A lower bound from overlapping impurity models for a C₁₀H₁₀ non-Kekulé diradical with one triangle in the Hubbard model

The molecule is C₁₀H₁₀, with the SMILES [CH2]C(=C)C1=C(C([CH2])=C)C1=C. Its 10 carbons, numbered in that order, have one π orbital each, and the 10 bonds are 1–2–3, 4–5–6–7, 9–10, 2–4, 4–9, 5–9 and 6–8. The Hamiltonian is H = −t Σ hᵢⱼ + U Σ nᵢ↑nᵢ↓, where hᵢⱼ = Σσ (c†ᵢσ cⱼσ + h.c.) hops along a bond. Here t = 1 and U = 2, so energies are in units of t.

We bound E₀, the lowest energy of this finite lattice model with 10 π electrons, by writing H as small impurity models plus free electrons.

Bounds are rounded outwards (lower ones down, upper ones up). Gaps and their percentages come from the printed numbers.

The Hückel levels are −2.521, −1.618, −1.284, −0.272, 0 (twice), 0.618, 1.231, 1.846 and 2, so 10 free electrons leave an open shell, with two in the two orbitals at 0. The best determinant found, which breaks spin symmetry with |n↑ − n↓| up to 0.71, gives −7.061 and a Lanczos vector of spin 0 over 63,504 determinants gives E₀ ≤ −7.582. The difference, 0.521, serves as the correlation energy.

Let P be the spin-summed density matrix of free electrons at a temperature τ. For τ = 0.3, the best of seven tried for single atoms, the chemical potential is 0.06 and the occupations, each rounded from its full value, are over 1.99, 1.99, 1.98, 1.51, 1.10 (×2), 0.27, 0.04, 0.01 and under 0.01. In P, atom i is tied to just one other orbital, its bath fᵢ ∝ Σ Pᵢⱼcⱼ over j ≠ i. Since 2n↑n↓ = (n − 1)² + (n − 1), we take from H, for each atom, the two-orbital piece (nᵢ − 1)² − vΣσ(c†ᵢσfᵢσ + h.c.) + a(nᵢ − 1) + b(Σσ f†ᵢσfᵢσ − 1), with fᵢ normalized. What remains has no interaction, and the lowest energies of all the parts add up to a lower bound, although the fᵢ overlap. A piece's lowest energy is taken over all electron numbers. Below, fᵢ is row i of 100P, rounded and without its smallest entries, for the first of the equivalent atoms; v, a and b are tuned; and the slack is the piece's mean in the symmetry-averaged trial state less its bound.

atoms | fᵢ ∝ | v | a | b | energy ≥ | slack
1, 3, 7, 8 | 62c₂ − 12c₅ − 9c₉ − 6c₃ + 5c₁₀ + 4c₇ + 4c₈ + 3c₄ | 0.2 | −0.16 | −0.07 | −0.1411 | 0.108
2, 6 | 62c₁ + 62c₃ + 41c₄ − 9c₁₀ − 5c₆ − 4c₅ − 4c₉ | 0.82 | −0.24 | −0.2 | −1.2148 | 0.061
4, 5 | 57c₅ + 46c₉ + 41c₂ − 14c₁₀ − 12c₇ − 12c₈ − 4c₆ + 3c₁ + 3c₃ | 0.41 | 0.05 | −0.22 | −0.4726 | 0.084
9 | 68c₁₀ + 46c₄ + 46c₅ − 9c₁ − 9c₃ − 9c₇ − 9c₈ − 4c₂ − 4c₆ | 0.78 | −0.3 | −0.3 | −1.1382 | 0.062
10 | 68c₉ − 14c₄ − 14c₅ − 9c₂ − 9c₆ + 5c₁ + 5c₃ + 5c₇ + 5c₈ | 0.38 | −0.02 | 0.32 | −0.4286 | 0.040

The 10 pieces add up to at least −5.506. H's one-body matrix less theirs has eigenvalues e = −0.848, −0.054, 0.191, 0.195, 0.198 (three times), 0.205, 0.981 and 1.177, and the remainder is Σ e(n − 1) over those orbitals. With 10 electrons Σ e(n − 1) is at least −3.077, so E₀ ≥ −3.077 − 5.506 = −8.583. The 10 pieces' slacks add up to 0.824, which is 82% of the 1.001 between this and the upper bound.

With P unrounded, τ sets how far the baths reach. A piece can also be a bond with its baths (orthogonalized to it and each other), any one-body terms and tuned shares of U. Each bound is found and verified in about 0.1 s for atoms and 0.5 s for bonds, and gaps are shares of the correlation energy.

τ | neighbours' share of Σ Pᵢⱼ², i ≠ j | E₀ ≥ from 10 atoms | gap | E₀ ≥ from 10 bonds | gap
0.1 | 90% | −8.647 | 204% | −7.845 | 50%
0.2 | 92% | −8.569 | 189% | −7.848 | 51%
0.3 | 95% | −8.551 | 186% | −7.865 | 54%
0.5 | 97% | −8.644 | 204% | −7.868 | 55%
0.7 | 99% | −8.730 | 220% | −7.852 | 52%
1 | 99% | −8.801 | 234% | −7.840 | 50%
2 | 99.9% | −8.874 | 248% | −7.876 | 56%

At τ = 1, the 13 connected triples with their baths (up to six orbitals, 17 s) give E₀ ≥ −7.698, a gap of 22%. Without baths, the bounds and gaps are −11.122 (679%) for atoms, −9.958 (456%) for bonds, −8.886 (250%) for triples and −7.934 (68%) for connected sets of four. At best, −7.698 ≤ E₀ ≤ −7.582. At other U, the best of those temperatures give:

U | best determinant | E₀ ≤ | τ | E₀ ≥ from atoms | gap | τ | E₀ ≥ from bonds | gap
0.5 | −10.2468 | −10.2863 | 0.1 | −10.5082 | 562% | 0.1 | −10.3225 | 92%
1 | −9.133 | −9.285 | 0.1 | −9.766 | 316% | 0.1 | −9.377 | 61%
4 | −4.247 | −5.212 | 0.7 | −6.738 | 158% | 2 | −5.632 | 44%
8 | −2.221 | −2.979 | 2 | −4.434 | 192% | 2 | −3.381 | 53%